Two-electron density-matrix bounds for MgSH with Mg–S–H at 120°, (5e, 5o)

The model geometry is Cs, with these bond lengths in Å: Mg–S 2.35; S–H 1.35. Angle: H–S–Mg 92°. From there the angle Mg–S–H is set to 120°. H is the Coulomb Hamiltonian of 5 electrons in the 5 natural orbitals of a ²A′ CASSCF/cc-pVDZ solution, with 12 inner orbitals (10 a′, 2 a″) kept full. This finite model is defined by its integrals in double precision, and its lower bounds say nothing about the continuum.

Orbitals (Cs labels; main atomic weights; outer means beyond the valence shells):
1 (a″): S 3pπ
2 (a′): on S; S 3p 82%, S 3s 9%
3 (a′): on Mg; Mg 3s 74%, Mg 3p 19%
4 (a′): outer
5 (a″): outer S d

The determinant Φ with occupations |22100⟩ and unpaired spins up lies at −597.7498 hartree. E is H's lowest doublet eigenvalue, in millihartree (mEh) from there, and −E will be called the correlation energy. How closely does each positivity condition bound E, and what does it forbid?

Energy bounds are rounded outwards (lower ones down, upper ones up). The gaps and percentages that follow come from the printed numbers, and are rounded down where marked ≥.

⟨H⟩ is linear in the one- and two-electron density matrices (the moments), so its minimum under conditions that every state obeys is a lower bound, here certified in interval arithmetic. The minimizing moments are called the optimum. With annihilators a, occupations n = a†a and their total N, ⟨B†B⟩ ≥ 0 for any linear combination B of monomials aa (D), a†a† (Q) or a†a (G). For aaa (T1) or a†aa (T2), the three-electron terms cancel in ⟨B†B + BB†⟩ ≥ 0. With S_z = S = 1/2, the sum rules are ⟨X(N↑ − 3)⟩ = ⟨X(N↓ − 2)⟩ = ⟨XS₊⟩ = 0 for X = 1 or a†a. They fix 3 ↑↑, 6 ↑↓ and 1 ↓↓ electron pairs, and 1, 6 and 3 hole pairs. The 249 distinct moments fill blocks of these sizes.
operators | A′ | A″
D, Q, ΔS_z = 0 | 13 | 12
D, Q, ΔS_z = ±1 | 4 | 6
G, ΔS_z = 0 | 26 | 24
G, ΔS_z = ±1 | 13 | 12
T1, ΔS_z = ±1/2 | 24 | 26
T1, ΔS_z = ±3/2 | 4 | 6
T2, ΔS_z = ±1/2 | 87 | 88
T2, ΔS_z = ±3/2 | 24 | 26

H couples Φ by V = 131 mEh to a function with occupations |11111⟩ that lies Δ = 1480 above it, so those two alone reach about Δ/2 − √(V² + Δ²/4) = −12. Full CI (39 ²A′ functions) gives a state Ψ with the leading weights |22100⟩ 0.983, |11111⟩ 0.0062, |20120⟩ 0.0046, |02102⟩ 0.0023, |20102⟩ 0.0021, |02120⟩ 0.00053 and occupations 1.988, 1.979, 1.000, 0.017, 0.016. Ψ proves E ≤ −25.7657 and is numerically exact, so a lower bound's gap to that is its own slack. Among cheaper upper bounds, CISD (24 functions) gives −25.54 and CISDT (36 functions) gives −25.55, with excitations counted by orbital occupations.

In the ladder, Pauli caps each spin orbital at one electron. An eigenvalue is the least value of a condition's mean square over B with coefficients of norm 1, and the last column has those below −10⁻⁵ of the next two conditions, at each optimum.
conditions | E ≥ | gap | gap over −E | seconds | eigenvalues
D | −516 | 490.2343 | 1903% | 0.04 | Q −1.5, G −3.8
D+Pauli | −406 | 380.2343 | 1476% | 0.04 | Q −0.99, G −2.1
DQ | −81.3 | 55.5343 | 216% | 0.07 | G −0.16, T1 −0.069
DG | −27.79 | 2.0243 | 7.9% | 0.1 | Q −0.0072, T1 −0.0072
DQG | −26.282 | 0.5163 | 2.0% | 0.1 | T1 −0.0021, T2 −0.0033
DQG+T1 | −25.8626 | 0.0969 | 0.38% | 0.2 | T2 −0.00011
DQG+T2 | −25.7660 | 0.0003 | 0.0012% | 0.9 | –
DQG+T1+T2 | −25.7660 | 0.0003 | 0.0012% | 1.1 | –

D alone lets orbital 3 [on Mg] hold 2.49 electrons, and Pauli closes 22% of the D gap.

The D+Pauli optimum violates Q, for example on orbital 3 [on Mg]. For B = a†₃↑a†₃↓, B†B = (1−n₃↑)(1−n₃↓) = 1 − n₃↑ − n₃↓ + n₃↑n₃↓ has the rounded mean 0.000 in Ψ, but −0.831 in that optimum. In all, Q closes 85% of the D+Pauli gap. Imposing this inequality alone gives E ≥ −272, or 41% of the gain from Q.

The DQ optimum violates G, for example on orbitals 1 [S 3pπ] and 2 [on S]. Take B₁ = a†₁↓a₂↓ and B₂ = a†₂↑a₁↑.
rounded mean of | Ψ | DQ
B₁†B₁ = (1−n₁↓)n₂↓ = n₂↓ − n₁↓n₂↓ | 0.004 | 0.000
B₂†B₂ = n₁↑(1−n₂↑) = n₁↑ − n₁↑n₂↑ | 0.008 | 0.000
B₁†B₂ = a†₂↓a₁↓a†₂↑a₁↑ = a†₂↑a†₂↓a₁↓a₁↑ | 0.004 | 0.032
In the last column B₁ has a mean square of about zero, which by Cauchy–Schwarz leaves no room for such a cross term. For B = B₁ − B₂, ⟨B†B⟩ = 0.000 + 0.000 − 2×0.032 = −0.064, against 0.004 in Ψ. In all, G closes 99.1% of the DQ gap. Imposing this 2×2 block alone gives E ≥ −74.9, or 12% of the gain from G. All of G on these 2 orbitals gives E ≥ −71.9, or 17% of that gain.

The DG optimum violates Q, for example on orbitals 2 [on S], 4 [outer] and 5 [outer S d]. Take B₁ = a†₅↑a†₅↓, B₂ = a†₄↑a†₄↓ and B₃ = a†₂↑a†₂↓.
rounded mean of | Ψ | DG
B₁†B₁ = (1−n₅↑)(1−n₅↓) = 1 − n₅↑ − n₅↓ + n₅↑n₅↓ | 0.9889 | 0.9895
B₂†B₂ = (1−n₄↑)(1−n₄↓) = 1 − n₄↑ − n₄↓ + n₄↑n₄↓ | 0.9880 | 0.9876
B₃†B₃ = (1−n₂↑)(1−n₂↓) = 1 − n₂↑ − n₂↓ + n₂↑n₂↓ | 0.0071 | 0.0064
B₁†B₂ = a₅↓a₅↑a†₄↑a†₄↓ = a†₄↑a†₄↓a₅↓a₅↑ | 0.0043 | 0.0058
B₁†B₃ = a₅↓a₅↑a†₂↑a†₂↓ = a†₂↑a†₂↓a₅↓a₅↑ | −0.0460 | −0.0486
B₂†B₃ = a₄↓a₄↑a†₂↑a†₂↓ = a†₂↑a†₂↓a₄↓a₄↑ | −0.0679 | −0.0782
For B = B₁ + B₂ + 13B₃, the last column gives ⟨B†B⟩ = 0.9895 + 0.9876 + 169×0.0064 + 2×0.0058 − 26×0.0486 − 26×0.0782 = −0.2265, against 0.2240 in Ψ. In all, Q closes 74% of the DG gap. Imposing this 3×3 block alone gives E ≥ −27.521, or 18% of the gain from Q. All of Q on these 3 orbitals gives E ≥ −27.515, or 18% of that gain.

The DQG optimum violates T1, for example on orbitals 1 [S 3pπ], 2 [on S], 4 [outer] and 5 [outer S d]. Take B₁ = a₄↑a₂↓a₁↑ and B₂ = a₅↑a₁↓a₁↑ (braces are anticommutators).
rounded mean of | Ψ | DQG
{B₁†, B₁} = n₁↑n₂↓n₄↑ + (1−n₁↑)(1−n₂↓)(1−n₄↑) = 1 − n₁↑ − n₂↓ − n₄↑ + n₁↑n₂↓ + n₁↑n₄↑ + n₂↓n₄↑ | 0.0026 | 0.0029
{B₂†, B₂} = n₁↑n₁↓n₅↑ + (1−n₁↑)(1−n₁↓)(1−n₅↑) | 0.0027 | 0.0011
{B₁†, B₂} = [n₁↑ + (1−n₁↑)]a†₂↓a†₄↑a₅↑a₁↓ = a†₂↓a†₄↑a₅↑a₁↓ | 0.0025 | 0.0034
In the last column the cross term's size exceeds the Cauchy–Schwarz limit √(0.0029×0.0011) = 0.0018. For B = B₁ − B₂, ⟨B†B + BB†⟩ = 0.0029 + 0.0011 − 2×0.0034 = −0.0028, against 0.0003 in Ψ. In all, T1 closes 81% of the DQG gap. Imposing this 2×2 block alone gives E ≥ −26.159, or 29% of the gain from T1. All of T1 on these 4 orbitals gives E ≥ −25.9570, or 77% of that gain.

The DQG optimum violates T2, for example on orbitals 1 [S 3pπ], 2 [on S], 4 [outer] and 5 [outer S d]. Take B₁ = a†₅↑a₅↓a₂↓ and B₂ = a†₄↑a₅↓a₁↓.
rounded mean of | Ψ | DQG
{B₁†, B₁} = n₂↓(1−n₅↑)n₅↓ + (1−n₂↓)n₅↑(1−n₅↓) = n₅↑ − n₂↓n₅↑ + n₂↓n₅↓ − n₅↑n₅↓ | 0.0026 | 0.0029
{B₂†, B₂} = n₁↓(1−n₄↑)n₅↓ + (1−n₁↓)n₄↑(1−n₅↓) | 0.0027 | 0.0009
{B₁†, B₂} = −[n₅↓ + (1−n₅↓)]a†₂↓a†₄↑a₅↑a₁↓ = −a†₂↓a†₄↑a₅↑a₁↓ | −0.0025 | −0.0034
In the last column the cross term's size exceeds the Cauchy–Schwarz limit √(0.0029×0.0009) = 0.0016. For B = B₁ + B₂, ⟨B†B + BB†⟩ = 0.0029 + 0.0009 − 2×0.0034 = −0.0030, against 0.0003 in Ψ. In all, T2 closes 99.9% of the DQG gap. Imposing this 2×2 block alone gives E ≥ −26.158, or 24% of the gain from T2. All of T2 on these 4 orbitals gives E ≥ −25.9088, or 72% of that gain.

The DQG+T1 optimum violates T2, for example on orbitals 1 [S 3pπ], 3 [on Mg], 4 [outer] and 5 [outer S d]. Take B₁ = a†₃↓a₃↑a₁↑, B₂ = a†₄↓a₅↑a₄↑ and B₃ = a†₁↓a₅↑a₁↑, with {B₁†, B₂} = 0.
rounded mean of | Ψ | DQG+T1
{B₁†, B₁} = n₁↑n₃↑(1−n₃↓) + (1−n₁↑)(1−n₃↑)n₃↓ = n₃↓ + n₁↑n₃↑ − n₁↑n₃↓ − n₃↑n₃↓ | 0.993175 | 0.993027
{B₂†, B₂} = n₄↑(1−n₄↓)n₅↑ + (1−n₄↑)n₄↓(1−n₅↑) | 0.003713 | 0.003777
{B₃†, B₃} = n₁↑(1−n₁↓)n₅↑ + (1−n₁↑)n₁↓(1−n₅↑) | 0.000139 | 0.000131
{B₁†, B₃} = −[n₁↑ + (1−n₁↑)]a†₁↓a†₃↑a₅↑a₃↓ = −a†₁↓a†₃↑a₅↑a₃↓ | −0.003081 | −0.003280
{B₂†, B₃} = [n₅↑ + (1−n₅↑)]a†₁↓a†₄↑a₄↓a₁↑ = a†₁↓a†₄↑a₄↓a₁↑ | −0.000690 | −0.000689
For B = B₁ + 38B₂ + 207B₃, the last column gives ⟨B†B + BB†⟩ = 0.993027 + 1444×0.003777 + 42849×0.000131 − 414×0.003280 − 15732×0.000689 = −0.137034, against 0.180144 in Ψ. In all, T2 closes 99.7% of the DQG+T1 gap. Imposing this 3×3 block alone gives E ≥ −25.8622, or 0.4% of the gain from T2. All of T2 on these 4 orbitals gives E ≥ −25.8617, or 0.9% of that gain.

The optima's moments, here and above, are uncertified. In this selection, n with no arrow counts both spins, and S is an orbital's spin.
rounded mean of | Ψ | DQG+T1+T2 | DQG+T1 | DQG | DQ
n₁ | 1.988 | 1.988 | 1.987 | 1.986 | 1.943
n₂ | 1.979 | 1.979 | 1.979 | 1.979 | 1.943
n₃ | 1.000 | 1.000 | 1.000 | 1.000 | 1.001
n₄ | 0.017 | 0.017 | 0.018 | 0.018 | 0.055
n₅ | 0.016 | 0.016 | 0.016 | 0.016 | 0.057
a†₄↑a†₄↓a₂↓a₂↑ | −0.068 | −0.068 | −0.068 | −0.067 | −0.166
a†₅↑a†₅↓a₁↓a₁↑ | −0.048 | −0.048 | −0.049 | −0.047 | −0.173
a†₅↑a†₅↓a₂↓a₂↑ | −0.046 | −0.046 | −0.046 | −0.048 | −0.097
S₁·S₅ | −0.005 | −0.005 | −0.005 | −0.005 | 0.000
S₂·S₄ | −0.004 | −0.004 | −0.005 | −0.004 | 0.000

So −25.7660 ≤ E ≤ −25.7657. CISD provably holds at least 25.54/26.282 ≥ 97.1% of the correlation energy by DQG, and 25.54/25.7660 ≥ 99.1% by DQG+T1+T2.